Ground-state bootstrap of an anharmonic well in a magnetic field

A spinless particle of unit mass and charge moves in ℝ³, with ħ = 1, in a uniform field B = 2 along z. H = ½(p − A)² + V, with A = ½B(−y, x, 0) and
  V = (x² − 1)² + (y − x²)² + z² + 0.25x²z².
Bound the ground energy E₀ on both sides.

Bounds, including those on trial energies, are rounded outwards (lower ones down, upper ones up). Widths, growth factors and percentages come from the printed numbers, and keep two significant digits.

Expanded,
  H = 0.5p_x² + 0.5p_y² + 0.5p_z² − xp_y + yp_x + 2x⁴ + 0.25x²z² − 2x²y − 1.5x² + 1.5y² + z² + 1.
Means are averaged over the symmetries z → −z; x → −x with complex conjugation. The equations of motion are
  i[H, x] = p_x + y
  i[H, y] = p_y − x
  i[H, z] = p_z
  i[H, p_x] = p_y − 8x³ − 0.5xz² + 4xy + 3x
  i[H, p_y] = −p_x + 2x² − 3y
  i[H, p_z] = −0.5x²z − 2z
and stationarity gives
  O = x: ⟨p_x⟩ + ⟨y⟩ = 0
  O = p_y: −⟨p_x⟩ + 2⟨x²⟩ − 3⟨y⟩ = 0
  O = xy: ⟨xp_y⟩ + ⟨yp_x⟩ − ⟨x²⟩ + ⟨y²⟩ = 0
  O = xp_x: ⟨p_x²⟩ + ⟨xp_y⟩ + ⟨yp_x⟩ − 8⟨x⁴⟩ − 0.5⟨x²z²⟩ + 4⟨x²y⟩ + 3⟨x²⟩ = 0
  O = yp_y: ⟨p_y²⟩ − ⟨xp_y⟩ − ⟨yp_x⟩ + 2⟨x²y⟩ − 3⟨y²⟩ = 0
No operator lowers the ground energy, so ⟨O†[H, O]⟩ ≥ 0:
  O = x − iy: −⟨xp_y⟩ + ⟨yp_x⟩ + ⟨x²⟩ + ⟨y²⟩ + 1 ≥ 0
  O = p_x + ip_y: −⟨p_x²⟩ − ⟨p_y²⟩ + 8⟨x³p_y⟩ + 0.5⟨xz²p_y⟩ + 2⟨x²p_x⟩ − 4⟨xyp_y⟩ − 3⟨xp_y⟩ − 3⟨yp_x⟩ + 12⟨x²⟩ + 0.25⟨z²⟩ − 2⟨y⟩ ≥ 0
  O = p_x − ip_y: ⟨p_x²⟩ + ⟨p_y²⟩ − 8⟨x³p_y⟩ − 0.5⟨xz²p_y⟩ − 2⟨x²p_x⟩ + 4⟨xyp_y⟩ + 3⟨xp_y⟩ + 3⟨yp_x⟩ + 12⟨x²⟩ + 0.25⟨z²⟩ − 2⟨y⟩ ≥ 0
  O = p_x − ix: −⟨p_x²⟩ + ⟨xp_y⟩ − ⟨yp_x⟩ − 8⟨x⁴⟩ − 0.5⟨x²z²⟩ + 4⟨x²y⟩ + 15⟨x²⟩ + 0.25⟨z²⟩ − 2⟨y⟩ − 1 ≥ 0
  O = p_z − iz: −⟨p_z²⟩ − 0.5⟨x²z²⟩ + 0.25⟨x²⟩ − 2⟨z²⟩ + 1.5 ≥ 0
Products of x and p are Weyl-ordered.

The lowest Landau level and V ≥ 0 give E₀ ≥ 1. With mixed moments, H equals 1.9 + 0.25x²z² + Σ v†Gv, where the positive pivots of G's Gaussian elimination show that it is a sum of squares:
  v = (ip_y, p_x, y, x², ix, 1), G = [0.5, 0.376, 0.836, −0.46, −0.5, 0; 0.376, 0.5, 0.5, 0, −0.482, 0; 0.836, 0.5, 1.5, −1, −0.774, 0; −0.46, 0, −1, 2, 0.292, −1.03; −0.5, −0.482, −0.774, 0.292, 0.56, 0; 0, 0, 0, −1.03, 0, 1.119], pivots ≈ 0.50, 0.22, 0.026, 1.0, 0.0083, 0.058
    v†Gv = 0.5p_x² + 0.5p_y² − xp_y + yp_x + 2x⁴ − 2x²y − 1.5x² + 1.5y² − 0.199
  v = (ip_z, z), G = [0.5, 0.701; 0.701, 1], pivots ≈ 0.50, 0.017
    v†Gv = 0.5p_z² + z² − 0.701
So E₀ ≥ 1.9.

By themselves, squares O†O with O above weight 2 add nothing, since their leading terms can't cancel. They count in the rows that impose both ⟨O†O⟩ ≥ 0 and ⟨O†[H, O]⟩ ≥ 0. The weights are 1 for x and z and 2 for y and each momentum. The table has the least and greatest ⟨H⟩ that the constraints allow, for all O up to a weight, from exactly checked semidefinite duals. The width between them is relative to E₀ − min V ≈ 2.88.

constraints | free moments | lower | upper | width | seconds
squares only | 18 | 1.97 | none | — | 0.07
both, weight 2 | 10 | 1.97 | 3.23 | 0.44 | 0.1
both, weight 3 | 30 | 2.855 | 3.08 | 0.078 | 0.2
both, weight 4 | 65 | 2.88275 | 2.8876 | 0.0017 | 2
both, weight 5 | 139 | 2.883169 | 2.883238 | 2.4×10⁻⁵ | 22
both, weight 6 | 239 | 2.88319106 | 2.88319115 | 3.1×10⁻⁸ | 180

A trial state with 24 oscillator states a mode gives E₀ ≤ 2.88319140. With constraints left out at weight 4, each bound's distance from the opposite end of the best interval, [2.88319106, 2.88319115], grows by the factor in brackets:

restriction | lower | upper
momenta appear in no product | 2.795 (×200) | 3.19 (×70)
no product of two momenta | 2.8767 (×15) | 2.946 (×14)
no O above weight 2 mixes variables | 2.75 (×300) | 3.07 (×42)
⟨O†[H, O]⟩ ≥ 0 only to weight 3, stationarity kept | 2.856 (×62) | 3.08 (×45)
⟨O†O⟩ only to weight 3 | 2.872 (×25) | 2.929 (×10)

With ⟨H⟩ at most the trial state's energy, the constraints bound other means, beside uncertified values.

mean of | certified at weight 4 | an optimum with squares only
L = xp_y − yp_x | [0.2770, 0.2821] | 1.55
x² + y² | [0.8987, 0.9036] | 2.31
y | [0.4087, 0.4119] | 1.03
x² − y² | [−0.0815, −0.0797] | −0.26
(x² + y²)² | [1.669, 1.684] | not fixed

The trial states (x + iy)ᵐ exp(−(x² + y²)/4v − z²/1.36) have energies
  m = 0: 0.25/v + 2903/1700 + 0.085v + 6v² ≤ 3.094 at v = 0.27
  m = 1: 0.5/v + 1203/1700 + 0.17v + 18v² ≤ 3.869 at v = 0.24
At B = 0, weight 4 and a trial state put the ground energy in [2.53929, 2.53958], so the diamagnetic shift is in [0.343611, 0.343902]. Keeping the zero-field state adds B²⟨x² + y²⟩/8 ≈ 0.528, which is 54% above the shift's upper bound. In other fields, at weight 4:

B | E₀ | ⟨xp_y − yp_x⟩
1 | [2.6321, 2.6344] | [0.1406, 0.1438]
3 | [3.2346, 3.2445] | [0.451, 0.522]
4 | [3.639, 3.664] | [0.71, 1.04]